One electron on the bare nuclei of C₂H₃FO (SMILES C=C(O)F)

The 7 nuclei of C₂H₃FO are fixed by this idealized Z-matrix, in bohr and degrees:
C1
C2 C1 2.5
O3 C2 2.6 C1 121
F4 C2 2.55 C1 120 O3 180
H5 C1 2.05 C2 120 O3 180
H6 C1 2.05 C2 121 O3 0
H7 O3 1.85 C2 104 C1 180
One nonrelativistic electron in ℝ³ has H = −½Δ − Σ Zᵢ/rᵢ in atomic units. We enclose the deepest levels of this ion, C₂H₃FO³¹⁺.

Bounds are rounded outwards (lower ones down, upper ones up). Percentages come from the printed numbers.

Near a nucleus Z, the other 6 attract by Φ + U₁ + U₂ + …, where the multipole Uₗ has the angular mean square (Mₗrˡ)²/(2l+1), so M₁ is the field. Its 1s level should be near e = −Z²/2 − Φ. Distances are shown rounded, but all sums use them unrounded.
C1: Φ = 6/2.5 + 8/4.44 + 9/4.37 + 2×1/2.05 + 1/5.86 ≈ 7.406, so e ≈ −25.406. The fields, 0.96 from C2, 0.47 from F4, 0.41 from O3, 0.24 from H5 and 2 more, combine to M₁ = 1.50; M₂ = 0.523 and M₃ = 0.227.
C2: Φ = 6/2.5 + 8/2.6 + 9/2.55 + 1/3.95 + 1/3.97 + 1/3.54 ≈ 9.795, so e ≈ −27.795. The fields, 1.4 from F4, 1.2 from O3, 0.96 from C1, 0.080 from H7 and 2 more, combine to M₁ = 0.332; M₂ = 0.722 and M₃ = 0.430.
O3: Φ = 6/4.44 + 6/2.6 + 9/4.44 + 1/6.30 + 1/4.92 + 1/1.85 ≈ 6.590, so e ≈ −38.590. The fields, 0.89 from C2, 0.46 from F4, 0.30 from C1, 0.29 from H7 and 2 more, combine to M₁ = 1.56; M₂ = 0.427 and M₃ = 0.187.
F4: Φ = 6/4.37 + 6/2.55 + 8/4.44 + 1/4.82 + 1/6.25 + 1/4.31 ≈ 6.127, so e ≈ −46.627. The fields, 0.92 from C2, 0.41 from O3, 0.31 from C1, 0.054 from H7 and 2 more, combine to M₁ = 1.62; M₂ = 0.469 and M₃ = 0.153.

Cutting space into disjoint balls and their exterior, with Neumann conditions, lowers every level. For a nucleus alone in a ball of radius d, the slopes of hydrogen's regular s and p solutions at Zd give floors, in units of Z²: F (d = 1.2) has its first two levels above −0.501×81 and −0.136×81; O (d = 1) has its first two levels above −0.501×64 and −0.159×64; C (d = 0.9) has its first two levels above −0.504×36 and −0.183×36; H (d = 0.6) has no level under −2.557. In C2's ball the others attract by at most Σ Z/(distance − 0.9) ≈ 6/1.6 + 8/1.7 + 9/1.65 + 1/3.05 + 1/3.07 + 1/2.64, which rounds up to 15.0. The exterior's potential is harmonic, so it is lowest on some ball's surface. For each ball, here are that attraction, the floors under its first two levels, and the floor under the potential on its surface.
ball | others | first | second | surface
C1 | 10.6 | −28.8 | −17.2 | −17.3
C2 | 15.0 | −33.2 | −21.6 | −21.7
O3 | 9.8 | −41.9 | −20.0 | −17.8
F4 | 9.7 | −50.3 | −20.8 | −17.2
H7 (the worst H) | 12.4 | −15.0 | – | −14.1
So at most 4 levels lie under ρ = −21.7, set by C2's surface, and the ground energy is at least −50.3, against −512 for the united atom.

With that count, Temple's lower bound lies about σ²/(−21.7 − e) under the energy of a trial function with variance σ². A plain 1s has σ² ≈ M₁²/Z² + 9M₂²/2Z⁴ + 45M₃²/Z⁶. The factor 1 + Σ Uₗ(1/(lZ²) + r/((l+1)Z)), over l ≤ L, cancels those multipoles and gains about 9M₁²/4Z⁴ + 15M₂²/2Z⁶ + 525M₃²/8Z⁸.
C1: σ² ≈ 1.50²/36 + 0.523²/288 + 0.227²/1037 ≈ 0.063, and with every remainder bounded it is at most 0.065, costing 0.065/3.71 = 0.018. Polarizing gains 0.0039 + 4.4×10⁻⁵ + 2.0×10⁻⁶, and leaves σ² ≤ 0.0017, 0.00025, 0.00017 for L = 1, 2, 3.
C2: σ² ≈ 0.332²/36 + 0.722²/288 + 0.430²/1037 ≈ 0.0051, and with every remainder bounded it is at most 0.0052, costing 0.0052/6.10 = 0.00085. Polarizing gains 0.00019 + 8.4×10⁻⁵ + 7.2×10⁻⁶, and leaves σ² ≤ 0.0022, 0.00023, 1.9×10⁻⁵ for L = 1, 2, 3.
O3: σ² ≈ 1.56²/64 + 0.427²/910 + 0.187²/5825 ≈ 0.038, and with every remainder bounded it is at most 0.039, costing 0.039/16.9 = 0.0023. Polarizing gains 0.0013 + 5.2×10⁻⁶ + 1.4×10⁻⁷, and leaves σ² ≤ 0.00028, 2.3×10⁻⁵, 1.5×10⁻⁵ for L = 1, 2, 3.
F4: σ² ≈ 1.62²/81 + 0.469²/1458 + 0.153²/11810 ≈ 0.033, and with every remainder bounded it is at most 0.033, costing 0.033/24.9 = 0.0013. Polarizing gains 0.00090 + 3.1×10⁻⁶ + 3.6×10⁻⁸, and leaves σ² ≤ 0.00020, 9.2×10⁻⁶, 6.4×10⁻⁶ for L = 1, 2, 3.

Lehmann's method treats the 4 functions together: if (H−λ)(H−ρ) is negative on the span of m of them, m levels lie between λ and ρ. Terms between sites are bounded by Cauchy–Schwarz. This and Ritz's upper bounds take 0.3 s of interval arithmetic. The table has each level's enclosure without polarization, its widths before rounding as L grows, and the best enclosure.
level | near | L=0 | widths at L=1, 2, 3 | best | width/Φ
1 | F4 | [−46.6288, −46.6274] | 8×10⁻⁶, 3×10⁻⁷, 2×10⁻⁷ | [−46.6283138, −46.6283135] | 5×10⁻⁶%
2 | O3 | [−38.5925, −38.5901] | 2×10⁻⁵, 1×10⁻⁶, 8×10⁻⁷ | [−38.5914754, −38.5914745] | 1×10⁻⁵%
3 | C2 | [−27.79542, −27.79455] | 0.0003, 4×10⁻⁵, 4×10⁻⁶ | [−27.794845, −27.794841] | 4×10⁻⁵%
4 | C1 | [−25.424, −25.406] | 0.0004, 6×10⁻⁵, 4×10⁻⁵ | [−25.41043, −25.41038] | 0.0007%

The C levels spread over at least 2.38, from C2 up to C1. To more digits C1's e is in [−25.4063748, −25.4063747], so level 4 lies between 0.00400 and 0.00406 below it. The balls' −50.3 was 7.9% too low.